First hole band in a continuum model of twisted bilayer MoSe₂ at 1.5°, with a 5 meV bias

Take a moiré period of 12.6 nm and a mass of 0.6 mₑ, rounded so that a wave p = (h, j), in reciprocal vectors 60° apart, costs 21|p|² = 21(h² + hj + j²) meV. Summing over g = (1, 0), (−1, 1), (0, −1), and with illustrative couplings, one valley's holes see −30 Σ cos(g·r + 75°) + 2.5 in layer 1 and −30 Σ cos(g·r − 75°) − 2.5 in layer 2. Tunnelling out of layer 2 multiplies by −6 Σ exp(iq·r), over q = (−1/3, −1/3), (2/3, −1/3), (−1/3, 2/3). Bloch vector k has p = k + G + K in layer 1 and k + G − K in layer 2, with K = (1/3, 1/3). G is any reciprocal vector. With bands E₁(k) ≤ E₂(k) ≤ …, bound the first one's width W and the gap Δ = min E₂ − max E₁, and test whether the band is topological.

Bounds not marked as approximate are rounded outwards (lower ones down, upper ones up), scaled squared distances up and margins down. Percentages and bounds on W and Δ come from the printed numbers.

The potential is at least −66.2 and the tunnelling at most 18 in norm, so H ≥ 21|p|² − 84.2. Using that on the waves beyond a cutoff, in the Schur complement, gives a lower matrix to set against Ritz's. At Γ and ±K, combine each wave with its turns by 120°, which takes (1, 0) to (−1, 1), and by 240°, weighted by 1, ωᵐ and ω²ᵐ, with ω = exp(2πi/3). H conserves this rotation index m, and the waves with |p|² ≤ 1/3 give these small matrices:

k | m | layer: diagonal entry | size of coupling | lowest level ≤ | with more waves
Γ | 0 | 1: 7 + 2.5 − 30 cos 75° ≈ 1.735; 2: 7 − 2.5 − 30 cos 75° ≈ −3.265 | 12 | −13.022 | [−20.985, −20.984]
Γ | 1 | 1: 7 + 2.5 − 30 cos 195° ≈ 38.478; 2: 7 − 2.5 − 30 cos 195° ≈ 33.478 | 6 | 29.478 | [−9.402, −9.401]
Γ | 2 | 1: 7 + 2.5 − 30 cos 315° ≈ −11.713; 2: 7 − 2.5 − 30 cos 315° ≈ −16.713 | 6 | −20.713 | [−33.248, −33.247]
K | 0 | 1: 7 + 2.5 − 30 cos 75° ≈ 1.735; 2: −2.5 | 6√3 | −10.988 | [−33.723, −33.722]
K | 1 | 1: 7 + 2.5 − 30 cos 315° ≈ −11.713 | – | −11.713 | [−28.225, −28.224]
K | 2 | 1: 7 + 2.5 − 30 cos 195° ≈ 38.478 | – | 38.478 | [−8.352, −8.351]
−K | 0 | 1: 2.5; 2: 7 − 2.5 − 30 cos 75° ≈ −3.2646 | 6√3 | −11.166 | [−29.103, −29.102]
−K | 1 | 2: 7 − 2.5 − 30 cos 315° ≈ −16.713 | – | −16.713 | [−33.159, −33.158]
−K | 2 | 2: 7 − 2.5 − 30 cos 195° ≈ 33.478 | – | 33.478 | [−8.736, −8.735]

In the whole zone |k| ≤ 1/√3, and one lower matrix serves for all levels below −27 if the omitted waves lie higher:

waves | omitted waves at least | upper − lower for E₁ and E₂ at the corners
24 | 21(√(13/3) − 1/√3)² − 84.2 ≈ −37 | no bound
42 | 21(√(19/3) − 1/√3)² − 84.2 ≈ −5 | up to about 3.4
72 | 21(√(31/3) − 1/√3)² − 84.2 ≈ 62 | up to about 0.062
108 | 21(√(49/3) − 1/√3)² − 84.2 ≈ 168 | up to about 0.00081
180 | 21(√(76/3) − 1/√3)² − 84.2 ≈ 333 | up to about 9.6×10⁻⁷

The rotations and a mirror with complex conjugation leave 1/6 of the zone, a triangle with corners Γ = (0, 0), K′ = (2/3, −1/3) and K = (1/3, 1/3) (K′ is equivalent to −K). Cut it into cells, and let μ ≤ E₁ be the lower matrix's least eigenvalue. For any point c, μ − 21|k − c|² is concave in k, so its least value at the corners bounds the whole cell. With rounded entries, four triangles give E₁ ≥ −34.883:

corners | μ there | c | 21 × squared distance to c | least difference
Γ, (1/3, −1/6), (1/6, 1/6) | −33.248, −33.278, −33.468 | (0.17, 0.02) | 0.687, 0.652, 0.442 | −33.935
(1/6, 1/6), (1/3, −1/6), K | −33.468, −33.278, −33.723 | (0.33, 0.1) | 0.425, 1.475, 1.160 | −34.883
(1/3, −1/6), (1/2, 0), K | −33.278, −33.445, −33.723 | (0.33, 0.1) | 1.475, 0.460, 1.160 | −34.883
(1/3, −1/6), K′, (1/2, 0) | −33.278, −33.159, −33.445 | (0.49, −0.14) | 0.619, 0.724, 0.444 | −33.897

From above, freeze each cell's lowest state at its centre. Its energy is convex in k, so the corners prove E₁ ≤ −31.806:

corners | frozen state's energy there
Γ, (1/3, −1/6), (1/6, 1/6) | −32.623, −32.706, −32.823
(1/6, 1/6), (1/3, −1/6), K | −33.297, −31.823, −32.494
(1/3, −1/6), (1/2, 0), K | −31.806, −33.272, −32.510
(1/3, −1/6), K′, (1/2, 0) | −32.684, −32.511, −32.791

E₂ is bounded from below like E₁, after adding to the lower matrix a large multiple of the projector on the centre's lowest state, which has rank one. Conversely, E₁ ≤ −33.72241 at K, E₁ ≥ −33.15843 at K′ and E₂ ≤ −29.10255 at K′, so Δ ≤ 4.05588 and W ≥ 0.56398. The slack is the distance to that, as a share of it. Now bisect the worst cell repeatedly, each half keeping its parent's bound if that is better. Here the corner values and distances aren't rounded.

triangles, at most | min E₁ ≥ | max E₁ ≤ | min E₂ ≥ | W ≤ | slack | time
4 | −34.822 | −31.806 | −29.742 | 3.016 | 435% | 0.8 s
16 | −33.803 | −32.875 | −29.106 | 0.928 | 65% | 3.3 s
64 | −33.7225 | −33.1547 | −29.1026 | 0.5678 | 0.68% | 13 s
256 | −33.72242 | −33.15842 | −29.10256 | 0.56400 | 0.0035% | 18 s

So 0.56398 ≤ W ≤ 0.56400 and 4.05586 ≤ Δ ≤ 4.05588 meV. The band is isolated, with Δ/W ≥ 7.1, and has m = 2, 0 and 1 at Γ, K and −K. Up to sign, their sum is the Chern number modulo 3, so that is a multiple of 3, perhaps zero.

As the tunnelling varies from its 6 meV, these are the lowest state's m and the least margin by which it lies below the next:

tunnelling | Γ | K | −K
2 | 2, by 5.0 | 0, by 5.2 | 1, by 4.6
5 | 2, by 5.1 | 0, by 5.4 | 1, by 4.3
12 | 0, by 0.37 | 0, by 8.3 | 0, by 2.2
30 | 0, by 26 | 0, by 28 | 0, by 27

So bands 1 and 2 touch at Γ and −K between 5 and 12.